Spin-polarized electrons in a Landau level at ν = 2/3 with V₁ and V₃ repulsion: bounds in the thermodynamic limit

Spin-polarized electrons are restricted to a Landau level of the infinite plane, at filling ν = 2/3. Pairs of relative angular momentum m have the energies V₁ = 1 and V₃ = 0.1, and the others none. The magnetic length is 1. Bound e, the least energy per particle of a translation-invariant state.

Bounds are rounded outwards (lower ones down, upper ones up). Gaps come from the printed numbers.

Uniform Hartree–Fock has e₀ = 2ν Σ V_m = 22/15. Fourier components b_G of the local filling add Σ b_G² U(G)/(2ν), where U = 4 Σ V_m L_m(G²) exp(−G²/2) = (22/5 − (26/5) G² + (3/5) G⁴ − (1/15) G⁶) exp(−G²/2). These periodic states (the crystals are triangular), averaged over translations, bound e from above. Each shows its first shells with |b_G| > 0.002, with U at the unrounded G, and r collects the other shells and the rounding.
Stripes of wave number 1.6, G ≈ 1.60, 3.20, 6.40: e₀ + (3/4)·[2·0.276²·(−1.696) + 2·0.138²·(−0.344) + 2·0.069²·(−5×10⁻⁶) + r] ≤ 1.264, with r ≈ 0.0007.
Hole crystal, G ≈ 1.56, 2.69, 3.11: e₀ + (3/4)·[6·0.182²·(−1.674) + 6·0.055²·(−0.723) + 6·0.029²·(−0.397) + r] ≤ 1.2058, with r ≈ −5×10⁻⁵.
Two-hole bubbles, G ≈ 1.10, 1.90, 2.20: e₀ + (3/4)·[6·0.172²·(−0.616) + 6·0.013²·(−1.590) + 6·0.021²·(−1.270) + r] ≤ 1.369, with r ≈ −0.016.
Three-hole bubbles, G ≈ 0.90, 1.56, 1.80: e₀ + (3/4)·[6·0.170²·0.376 + 6·0.006²·(−1.674) + 6·0.027²·(−1.668) + r] ≤ 1.492, with r ≈ −0.024.

The pair projector on m has the Fourier transform 4π L_m(q²) exp(−q²/2), with Laguerre's L_m. A positive-definite interaction costs at least its Hartree energy less its self-energy, which for that projector is ν − (−1)^m per particle. Pairs with even m don't occur, so their energies can be changed freely, and the others can be lowered. So use any pair energies w_m with w_m ≤ V_m for odd m and P(x) = Σ w_m L_m(x) ≥ 0 for x = q² ≥ 0. As hole pairs can't be negative, the number of pairs per particle at each odd m is also at least 2(2ν − 1)/ν = 1. Then e ≥ 11/10 − (1/3) Σ_even w_m + (2/3) Σ_odd w_m.
With w₀, …, w₁₂ = 0.539, 0.321, 0.197, 0.1, 0.073, 0, 0.015, 0, −0.01, −0.005, 0, 0, 0, Σ w_m L_m(x) = 1.23 − 1.272 x + 0.7 x²/2! + 0.288 x³/3! − 1.032 x⁴/4! + 1.1 x⁵/5! − 0.685 x⁶/6! + 0.26 x⁷/7! − 0.055 x⁸/8! + 0.005 x⁹/9!. An exact root count shows P ≥ 0, with local minima of 8.8×10⁻⁵ at q ≈ 1.57, 0.0074 at q ≈ 2.61, 0.030 at q ≈ 3.14 and 269 at q ≈ 5.59. So e ≥ 1.1 + (−1/3)·0.814 + (2/3)·0.416 ≥ 1.1060.

The table gives the best such bound, with w_m to six places, as more m are used, so its rows are separate certificates that can beat the more coarsely rounded working above. It also describes the dual optimum (uncertified): the rings where P = 0, which carry all its structure factor, and its pairs per particle in each channel, which would be 4/3 without correlations.
m ≤ | e ≥ | gap | first rings, q | pairs, m = 1, 3, … | time
0 | 1.1000 | 41% | – | – | 9 ms
2 | 1.1000 | 41% | – | – | 0.2 s
4 | 1.1000 | 41% | – | – | 0.2 s
6 | 1.1000 | 41% | – | – | 0.3 s
8 | 1.1000 | 41% | – | – | 0.5 s
12 | 1.1067 | 38% | 1.57, 2.59, 3.19 | 1.00, 1.07, 2.35, 1.09 | 0.6 s
20 | 1.1095 | 37% | 1.55, 2.12, 2.83 | 1.00, 1.09, 2.25, 1.21 | 0.7 s
32 | 1.1100 | 37% | 1.54, 1.93, 2.63 | 1.00, 1.10, 2.23, 1.22 | 0.7 s
So 1.1100 ≤ e ≤ 1.2058, with the lower bound from the row m ≤ 32, whose own certificate isn't printed. Gaps are shares of e₀ − 1.2058 ≈ 0.2609, and include the trial state's error.

Other fillings, with m ≤ 20:
ν | e ≥ | e ≤ | best state tried
1/6 | 0.0000 | 0 | Laughlin 1/5 with quasiholes
1/4 | 0.0000 | 0.0578 | electron crystal
1/3 | 0.0190 | 0.2116 | electron crystal
2/5 | 0.1020 | 0.3940 | electron crystal
1/2 | 0.3157 | 0.7180 | electron crystal